Diamagnetism and the Landau bound combined

(a) A particle in the plane has H = Π² + V, where Π = p − A and ħ = 2m = 1. The field curl A is B = 9r/2, and V = r⁴/2 − 2r². Enclose its lowest energy E₀ over all angular momenta.
(b) As in (a), with V = 2r⁴ − 2r².
(c) As in (a), with V = 3r⁴ − 2r².

Bounds are rounded outwards (lower ones down, upper ones up). Gaps and percentages come from the rounded numbers as printed.

(a) As [Π₁, Π₂] = iB, Π² − B is a square. By the diamagnetic inequality also Π² ≥ div W − W² for any radial field W, with div W = W′ + W/r. Mixing them in shares θ and 1 − θ gives H ≥ U = V + θB + (1 − θ)(div W − W²).

θ = 1 has U = r⁴/2 − 2r² + 9r/2, and
  U = r(r − 2)²(r/2 + 1) + r³ + r/2 ≥ 0
so E₀ ≥ 0.

θ = 0 with W = 2r²/3 − r/3 has
  U = r⁴/2 − 2r² + (−4r⁴/9 + 4r³/9 − r²/9 + 2r − 2/3) = r⁴/18 + 4r³/9 − 19r²/9 + 2r − 2/3
  U + 1 = r⁴/18 + 4r³/9 − 19r²/9 + 2r + 1/3 = r(r − 2)²(r/18 + 2/3) + (1/3)(r − 1)² ≥ 0
so E₀ ≥ −1.

θ = 3/4 with W = 3r/2 + 1/2 has
  U = r⁴/2 − 2r² + (3/4)(9r/2) + (1/4)(−9r²/4 − 3r/2 + 11/4 + 1/(2r)) = r⁴/2 − 41r²/16 + 3r + 11/16 + 1/(8r)
  r(U − 17/10) = r⁵/2 − 41r³/16 + 3r² − 81r/80 + 1/8 = (r − 1/4)²[(r − 9/8)²(r/2 + 87/64) + (1/64)(r − 11/8)²] + 43r/2560 + 1/64 ≥ 0
so E₀ ≥ 17/10 = 1.7.

Upper bound. Take A azimuthal, of size 3r²/2. Radial states see the potential 11r⁴/4 − 2r². Take ψ = (1 + r²)φ with φ = e^(−3r²/2), so that ψ′/φ = −3r³ − r. Averaging over the normalized φ², ⟨rⁿ⁺²⟩/⟨rⁿ⟩ = (n + 2)/6, so ⟨r²⟩ = 1/3, ⟨r⁴⟩ = 2/9, ⟨r⁶⟩ = 2/9 and ⟨r⁸⟩ = 8/27. Then
  norm = ⟨r⁴ + 2r² + 1⟩ = 2/9 + 2/3 + 1 = 17/9
  kinetic = ⟨9r⁶ + 6r⁴ + r²⟩ = 2 + 4/3 + 1/3 = 11/3
  potential = ⟨11r⁸/4 + 7r⁶/2 − 5r⁴/4 − 2r²⟩ = 22/27 + 7/9 − 5/18 − 2/3 = 35/54
and E₀ ≤ (11/3 + 35/54)/(17/9) = 233/102 < 2.285.

So 1.700 ≤ E₀ ≤ 2.285, a gap of 19% of ⟨Π²⟩ (3.11). Numerically (uncertified) E₀ ≈ 2.2737. On the same scale the lower bounds 0.000, −1.000 and 1.700 miss it by 73%, 105% and 18%, and the upper by 0.36%.

(b) θ = 1 has U = 2r⁴ − 2r² + 9r/2, and
  U = r(r − 1)²(2r + 4) + 4r² + r/2 ≥ 0
so E₀ ≥ 0.

θ = 0 with W = 5r²/4 + 1/4 has
  U = 2r⁴ − 2r² + (−25r⁴/16 − 5r²/8 + 15r/4 − 1/16 + 1/(4r)) = 7r⁴/16 − 21r²/8 + 15r/4 − 1/16 + 1/(4r)
  r(U − 13/8) = 7r⁵/16 − 21r³/8 + 15r²/4 − 27r/16 + 1/4 = (r − 1/3)²[(7/16)r(r − 1)² + (7/6)(r − 5/4)² + 7/34] + (529/14688)(r − 19/23)² ≥ 0
so E₀ ≥ 13/8 = 1.625.

θ = 2/3 with W = 11r/5 + 1/5 has
  U = 2r⁴ − 2r² + (2/3)(9r/2) + (1/3)(−121r²/25 − 22r/25 + 109/25 + 1/(5r)) = 2r⁴ − 271r²/75 + 203r/75 + 109/75 + 1/(15r)
  r(U − 53/25) = 2r⁵ − 271r³/75 + 203r²/75 − 2r/3 + 1/15 = (r − 2/3)²[(147/80)(r − 2/7)² + 2r³ + 153r²/200] + 77r⁴/1200 + 4r³/225 ≥ 0
so E₀ ≥ 53/25 = 2.12.

Upper bound. Take A azimuthal, of size 3r²/2. Radial states see the potential 17r⁴/4 − 2r². Take ψ = (1 + r²)φ with φ = e^(−7r²/4), so that ψ′/φ = −7r³/2 − 3r/2. Averaging over the normalized φ², ⟨rⁿ⁺²⟩/⟨rⁿ⟩ = (n + 2)/7, so ⟨r²⟩ = 2/7, ⟨r⁴⟩ = 8/49, ⟨r⁶⟩ = 48/343 and ⟨r⁸⟩ = 384/2401. Then
  norm = ⟨r⁴ + 2r² + 1⟩ = 8/49 + 4/7 + 1 = 85/49
  kinetic = ⟨49r⁶/4 + 21r⁴/2 + 9r²/4⟩ = 12/7 + 12/7 + 9/14 = 57/14
  potential = ⟨17r⁸/4 + 13r⁶/2 + r⁴/4 − 2r²⟩ = 1632/2401 + 312/343 + 2/49 − 4/7 = 2542/2401
and E₀ ≤ (57/14 + 2542/2401)/(85/49) = 4927/1666 < 2.958.

So 2.120 ≤ E₀ ≤ 2.958, a gap of 27% of ⟨Π²⟩ (3.11). Numerically (uncertified) E₀ ≈ 2.9428. On the same scale the lower bounds 0.000, 1.625 and 2.120 miss it by 95%, 42% and 26%, and the upper by 0.49%.

(c) θ = 1 has U = 3r⁴ − 2r² + 9r/2, and
  U = r(r − 1)²(3r + 9/2) + 3r³/2 + 4r² ≥ 0
so E₀ ≥ 0.

θ = 0 with W = 3r²/2 + 2/5 has
  U = 3r⁴ − 2r² + (−9r⁴/4 − 6r²/5 + 9r/2 − 4/25 + 2/(5r)) = 3r⁴/4 − 16r²/5 + 9r/2 − 4/25 + 2/(5r)
  r(U − 25/12) = 3r⁵/4 − 16r³/5 + 9r²/2 − 673r/300 + 2/5 = (r − 1/2)²[(r − 1)²(3r/4 + 5/4) + (r − 1/2)² + 9r/80 + 1/10] + 3r²/40 + 77r/4800 ≥ 0
so E₀ ≥ 25/12 > 2.08.

θ = 1/3 with W = 11r²/6 + 2/3 has
  U = 3r⁴ − 2r² + (1/3)(9r/2) + (2/3)(−121r⁴/36 − 22r²/9 + 11r/2 − 4/9 + 2/(3r)) = 41r⁴/54 − 98r²/27 + 31r/6 − 8/27 + 4/(9r)
  r(U − 73/32) = 41r⁵/54 − 98r³/27 + 31r²/6 − 2227r/864 + 4/9 = (r − 1/2)²[(41/54)r(r − 1)² + (41/18)(r − 7/8)² + r/36 + 13/384] + 5r³/36 ≥ 0
so E₀ ≥ 73/32 > 2.28.

Upper bound. Take A azimuthal, of size 3r²/2. Radial states see the potential 21r⁴/4 − 2r². The state ψ = e^(−ar²/2) has ⟨rⁿ⁺²⟩/⟨rⁿ⟩ = (n + 2)/(2a), and kinetic energy a. So ⟨H⟩ = a + 21/(2a²) − 2/a, which has a minimum near a = 2.52, and a = 5/2 gives E₀ ≤ 5/2 + 42/25 − 4/5 = 169/50 = 3.38.

So 2.28 ≤ E₀ ≤ 3.38, a gap of 35% of ⟨Π²⟩ (3.18). Numerically (uncertified) E₀ ≈ 3.285. On the same scale the lower bounds 0.00, 2.08 and 2.28 miss it by 103%, 38% and 32%, and the upper by 3.0%.